Ising model on the star lattice, with J₁, J₂, J₄, J₅ and h

The infinite star lattice has sites (0,−5), (−5,0), (5,0), (3,1), (1,3), (0,5), repeated with periods (4,4) and (−4,8), with metric R² = x² + xy + y². Each site has a spin σ = ±1, and H = Σ J σᵢσⱼ − Σ h σᵢ, counting each pair once, with couplings labelled by symmetry class.

class | R² | example | pairs per site
1 | 3 | (5,0) to (3,1) | 1
2 | 4 | (3,1) to (1,3) | 1/2
4 | 25 | (5,0) to (0,5) | 1
5 | 27 | (7,0) to (1,3) | 1

Bound the ground-state energy per site, E₀, for (J₁, J₂, J₄, J₅, h) = (3, 3, 1, 1, 3), (3, −3, −3, 1, 1), (20, 13, −2, −1, 23), (−6, −6, 6, 3, 1), (−8, 3, −1, 1, 1) and (10, −1, 4, −3, 14).

With spatial averages M = ⟨σ⟩ and C = ⟨σᵢσⱼ⟩, the energy per site is E = J₁C₁ + (1/2)J₂C₂ + J₄C₄ + J₅C₅ − hM. An inequality that holds in every state of a small cluster can be averaged over all the cluster's symmetry images. That makes it a linear constraint on these moments in any configuration, periodic or not. Below, a, b, c, … are the values on a cluster's sites, in order, and brackets give the classes of their pairs. Each step adds a constraint that the last optimum violates, and minimizes E again. The steps were picked from a wider search, with the final certificate known.

For (3, 3, 1, 1, 3), E = −3M + 3C₁ + (3/2)C₂ + C₄ + C₅. Term by term, E ≥ −19/2 at the moments (M, C₁, C₂, C₄, C₅) = (1, −1, −1, −1, −1).
On the pair a (3,1), b (1,3) [in class 2], L₁ = ⟨(1−a)(1−b)⟩ = 1 − 2M + C₂ ≥ 0. It was −2 at the last optimum; now linear programming gives E ≥ −13/2 at (1, −1, 1, −1, −1).
On (5,0), (0,5) [in class 4], L₂ = ⟨(1−a)(1−b)⟩ = 1 − 2M + C₄ ≥ 0. It was −2, but (0, −1, −1, −1, −1) still reaches −13/2.
On the equilateral triangle a (4,−1), b (5,0), c (3,1) [all pairs in class 1], ⟨(a+b+c)²⟩ = 3 + 6C₁ ≥ 1, as the sum is odd, so L₃ = 1 + 3C₁ ≥ 0. It was −2; now E ≥ −9/2 at (0, −1/3, −1, −1, −1).
On (4,−3), (7,0), (1,3) [all pairs in class 5], (a+b+c)² ≥ 1 gives L₄ = 1 + 3C₅ ≥ 0. It was −2; now E ≥ −23/6 at (0, −1/3, −1, −1, −1/3).
The certificate is E + 23/6 = (3/2)L₁ + L₃ + (1/3)L₄ + (1 + C₄), in which no term is negative. From above, a search of periodic cells suggests σ = −1 only at (3,−4), (−1,−3), (4,−1), (5,0), (−4,1), (1,3), (−3,4), (7,5), (0,7), with periods (12,0), (0,12) (18-site cell). Per cell 12 of 18, 9 of 9, 18 of 18 and 12 of 18 pairs are antiparallel, which matches the optimum, so E₀ = −23/6.
Relative to the ordering energy (a uniformly random configuration’s energy minus this one’s), 23/6, the gap went 148%, 70%, 70%, 17%, 0, and dropping one constraint reopens it to 26% (L₁), 52% (L₃) or 17% (L₄). For general couplings the multipliers are J₂/2 on L₁, (h − J₂)/2 on L₂, J₁/3 on L₃, J₅/3 on L₄ and (J₂ + 2J₄ − h)/2 on (1 + C₄). Varying h alone, the proof holds for 3 ≤ h ≤ 5. Above 5 the structure is beaten by σ = −1 only where 3x + y ≡ 1, 7 mod 8 (12-site cell), with moments (1/3, −1/3, −1/3, −1/3, −1/3).

For (3, −3, −3, 1, 1), E = −M + 3C₁ − (3/2)C₂ − 3C₄ + C₅. With L₁ to L₄, E ≥ −41/6 at (1, −1/3, 1, 1, −1/3).
On (7,0), (1,3) [in class 5], L₅ = ⟨(1−a)(1−b)⟩ = 1 − 2M + C₅ ≥ 0. It was −4/3; now E ≥ −37/6 at (1/3, −1/3, 1, 1, −1/3).
The certificate is E + 37/6 = L₃ + (1/6)L₄ + (1/2)L₅ + (3/2)(1 − C₂) + 3(1 − C₄). Take σ = −1 only where x ≡ 0, 5, 7 mod 12 (18-site cell). Per cell 12 of 18, 0 of 9, 0 of 18 and 12 of 18 pairs are antiparallel, which matches the optimum, so E₀ = −37/6.
Relative to the ordering energy, 37/6, the gap went 11%, 0, and dropping one constraint reopens it to 32% (L₃), 5.4% (L₄) or 11% (L₅). As M = 1/3 + (1/6)L₄ − (1/2)L₅, any configuration within ε of E₀ has 1/3 − ε ≤ M ≤ 1/3 + ε.

For (20, 13, −2, −1, 23), E = −23M + 20C₁ + (13/2)C₂ − 2C₄ − C₅. With L₁ to L₅, E ≥ −157/6 at (1, −1/3, 1, 1, 1).
On (5,0), (3,1) [in class 1], L₆ = ⟨(1−a)(1−b)⟩ = 1 − 2M + C₁ ≥ 0. It was −4/3; now E ≥ −39/2 at (1/3, −1/3, −1/3, 1, 1).
On a (4,−1), b (5,0), c (3,1), d (1,3), e (0,5), add these lines, whose means follow the arrows:
  −(a + b + c + d) → −4M
  2de + ab + ac + bc → 5C₁
  cd → C₂
  −2be → −2C₄
  ad − bd → 0, in a further class 3, with R² = 13
Over 2⁵ states the least sum is −4, so L₇ = 4 − 4M + 5C₁ + C₂ − 2C₄ ≥ 0. It was −4/3; now E ≥ −109/6 at (1/3, −1/3, −1/3, 1/3, 1).
On a (4,−1), b (5,0), c (7,0), d (3,1), e (1,3), add:
  −(c + e) − 2(a + b + d) → −8M
  2(ab + ad + bd) → 6C₁
  3(bc + de) → 6C₂
  −4ce → −4C₅
  ac + ae − (be + cd) → 0, in class 3
Over 2⁵ states the least sum is −8, so L₈ = 4 − 4M + 3C₁ + 3C₂ − 2C₅ ≥ 0. It was −4/3; now E ≥ −35/2 at (1/3, −1/3, −1/3, 1/3, 1/3).
The certificate is E + 35/2 = 4L₁ + 3L₃ + (9/2)L₆ + L₇ + (1/2)L₈. Take σ = −1 only at (0,−7), (3,−4), (−8,−3), (−1,−3), (4,−1), (−5,0), (7,0), (−9,1), (−4,3), (1,3), (7,5), (1,8), with periods (16,−8), (4,16) (36-site cell). Per cell 24 of 36, 12 of 18, 12 of 36 and 12 of 36 pairs are antiparallel, which matches the optimum, so E₀ = −35/2.
Relative to the ordering energy, 35/2, the gap went 50%, 11%, 3.8%, 0, and dropping one constraint reopens it to 10% (L₁), 24% (L₃), 11% (L₆), 7.6% (L₇) or 3.8% (L₈). The simpler choice of σ = −1 only where 8x + y ≡ 1, 4, 5, 17, 28, 35 mod 36 (18-site cell) has moments (1/3, −1/3, −1/3, 1/3, 1/9), so the certificate's nonzero term is L₈ = 4/9, and it lies (1/2)·(4/9) = 2/9 above the lower bound.

For (−6, −6, 6, 3, 1), E = −M − 6C₁ − 3C₂ + 6C₄ + 3C₅. With L₁ to L₈, E ≥ −16 at (0, 1, 1, −1, −1/3).
On a (5,0), b (3,1), c (1,3), d (0,5) [ab, cd in class 1; bc in 2; da in 4], one of a = b, b = c, c = d, d ≠ a must fail. Their failure rates obey 2(1 − C₁)/2 + (1 − C₂)/2 + (1 + C₄)/2 ≥ 1, or L₉ = 2 − 2C₁ − C₂ + C₄ ≥ 0. It was −2; now E ≥ −10 at (0, 1, −1, −1, −1/3).
The certificate is E + 10 = (1/2)L₂ + L₄ + 3L₉ + (5/2)(1 + C₄). Take σ = −1 only where x − y ≡ 2, 5, 17, 19, 31, 34, 38, 46 mod 48 (24-site cell). Per cell 8 of 24, 4 of 12, 24 of 24 and 16 of 24 pairs are antiparallel, and the moments are (0, 1/3, 1/3, −1, −1/3), so E₀ = −10.
Relative to the ordering energy, 10, the gap went 60%, 0, and dropping one constraint reopens it to 3.3% (L₂), 20% (L₄) or 60% (L₉). The simpler choice of σ = −1 only where x + y ≡ 0, 1, 7 mod 8 (12-site cell) has moments (0, 1, −1/3, −1/3, −1/3), so the certificate's nonzero terms are L₂ = 2/3 and 1 + C₄ = 2/3, and it lies (1/2)·(2/3) + (5/2)·(2/3) = 2 above the lower bound.

For (−8, 3, −1, 1, 1), E = −M − 8C₁ + (3/2)C₂ − C₄ + C₅. With L₁ to L₉, E ≥ −65/6 at (0, 1, −1, 1, −1/3).
On a (1,3), b (3,1), c (5,0), d (0,5) [bc, da in 1; ab in 2; cd in 4], one of a ≠ b, b = c, c = d, d = a must fail. Their failure rates obey (1 + C₂)/2 + 2(1 − C₁)/2 + (1 − C₄)/2 ≥ 1, or L₁₀ = 2 − 2C₁ + C₂ − C₄ ≥ 0. It was −2; now E ≥ −53/6 at (1/3, 1, −1/3, −1/3, −1/3).
On (5,0), (3,1), (0,5) [ab in 1; bc in 3; ac in 4], (a−b+c)² ≥ 1 gives 1 − C₁ + C₄ − C₃ ≥ 0. On a (4,−3), b (7,0), c (3,1), d (1,3) [cd in 2; ac, bc in 3; ab, ad, bd in 5], ⟨(a+b+c+d−1)²⟩ = 5 − 8M + 2C₂ + 6C₅ + 4C₃ ≥ 1, so 2 − 4M + C₂ + 3C₅ + 2C₃ ≥ 0. Adding these two with weights 2 and 1 cancels C₃ and leaves L₁₁ = 4 − 4M − 2C₁ + C₂ + 2C₄ + 3C₅ ≥ 0. It was −4/3; now E ≥ −155/18 at (1/3, 1, 1/9, 1/9, −1/3).
The certificate is E + 155/18 = (1/9)L₄ + (1/6)L₅ + (4/3)L₁₀ + (1/6)L₁₁ + 5(1 − C₁). Take σ = −1 only where x + y ≡ 0, 1, 11 mod 12 (18-site cell). Per cell 0 of 18, 4 of 9, 8 of 18 and 12 of 18 pairs are antiparallel, which matches the optimum, so E₀ = −155/18.
Relative to the ordering energy, 155/18, the gap went 26%, 2.6%, 0, and dropping one constraint reopens it to 2.6% (L₄), 2.6% (L₅), 26% (L₁₀) or 2.6% (L₁₁). For general couplings the multipliers are (6J₅ − J₂ − 2J₄ − 3h)/18 on L₄, (3h − 2J₂ − 4J₄)/6 on L₅, (J₂ − J₄)/3 on L₁₀, (J₂ + 2J₄)/6 on L₁₁ and −J₁ − J₂ on (1 − C₁). Varying J₂ alone, the proof holds for 2 ≤ J₂ ≤ 7/2. Above 7/2 the structure is beaten by σ = −1 only where x + y ≡ 0, 1, 7 mod 8 (12-site cell), with moments (0, 1, −1/3, −1/3, −1/3).

For (10, −1, 4, −3, 14), E = −14M + 10C₁ − (1/2)C₂ + 4C₄ − 3C₅. With L₁ to L₁₁, E ≥ −77/6 at (1/3, −1/3, 1, −1/3, 1).
On a (5,0), b (7,0), c (1,3), d (3,1) [da in 1; ab, cd in 2; bc in 5], one of a = b, b = c, c = d, d ≠ a must fail. Their failure rates obey 2(1 − C₂)/2 + (1 − C₅)/2 + (1 + C₁)/2 ≥ 1, or L₁₂ = 2 + C₁ − 2C₂ − C₅ ≥ 0. It was −4/3; now E ≥ −25/2 at (1/3, −1/3, 1/3, −1/3, 1).
On the sites of L₈, add:
  c + e − 2(a + b + d) → −4M
  2(ab + ad + bd) → 6C₁
  −3(bc + de) → −6C₂
  −4ce → −4C₅
  be + cd − (ac + ae) → 0, in class 3
Over 2⁵ states the least sum is −8, so L₁₃ = 4 − 2M + 3C₁ − 3C₂ − 2C₅ ≥ 0. It was −2/3; now E ≥ −223/18 at (1/3, −1/3, 1/9, −1/3, 1).
On a (4,−3), b (4,−1), c (5,0), d (−4,1), e (3,1), f (−4,3), g (1,3), k (−3,4), l (−1,4), m (−5,5), o (0,5), add:
  −(c + e + k + m) − 2(g + l + o) − 3(b + f) → −16M
  3gl + 2(be + fk) + bc + ce + fm + go + km + lo → 13C₁
  eg + kl → 2C₂
  bl + co + fg + mo → 4C₄
  −2(ag + dl + ek) → −6C₅
  bg + fl − (el + gk) → 0, in class 3
  2bf − 2ad → 0, in a further class 8′, with R² = 48
Over 2¹¹ states the least sum is −15, so L₁₄ = 15 − 16M + 13C₁ + 2C₂ + 4C₄ − 6C₅ ≥ 0. It was −16/9; now E ≥ −775/66 at (1/3, −1/3, 3/11, −1/3, 25/33).
On a (0,−5), b (1,−4), c (3,−4), d (−1,−3), e (4,−3), f (−3,−1), g (4,−1), k (−5,0), l (5,0), m (−4,1), o (3,1), p (−4,3), r (1,3), s (−3,4), t (−1,4), u (0,5), add:
  −3(a + c + d + e + f + k + l + o + p + r + s + u) − 5(b + g + m + t) → −56M
  5(bd + fm + go + rt) + 4(ce + ps) + 3(ab + ad + fk + gl + km + lo + ru + tu) → 52C₁
  −(bc + eg + mp + st) − 4(df + or) → −12C₂
  2(bm + co + de + fs + gt + pr) → 12C₄
  −2(bg + cf + dp + er + mt + os) → −12C₅
  2(be + cg + ms + pt) + cd + eo + fp + rs − (ac + el + kp + su) − 2(af + dk + lr + ou) → 0, in class 3
Over 2¹⁶ states the least sum is −48, so L₁₅ = 12 − 14M + 13C₁ − 3C₂ + 3C₄ − 3C₅ ≥ 0. It was −12/11; now E ≥ −34/3 at (1/3, −1/3, 0, −1/3, 2/3).
The certificate is E + 34/3 = (13/8)L₂ + (13/48)L₃ + (1/4)L₆ + (5/16)L₁₄ + (3/8)L₁₅. Take σ = −1 only at (0,−5), (4,−3), (5,0), (7,0), (−4,1), (1,3), (−5,5), (0,7), with periods (8,8), (−8,16) (24-site cell). Per cell 16 of 24, 6 of 12, 16 of 24 and 4 of 24 pairs are antiparallel, which matches the optimum, so E₀ = −34/3.
Relative to the ordering energy, 34/3, the gap went 13%, 10%, 9.3%, 3.6%, 0, and dropping one constraint reopens it to 14% (L₂), 3.9% (L₃), 0.40% (L₆), 2.8% (L₁₄) or 3.6% (L₁₅). As M = 1/3 + (1/6)L₃ − (1/2)L₆, any configuration within ε of E₀ has 1/3 − 2ε ≤ M ≤ 1/3 + (8/13)ε.

The searches whose results were kept took 1 s.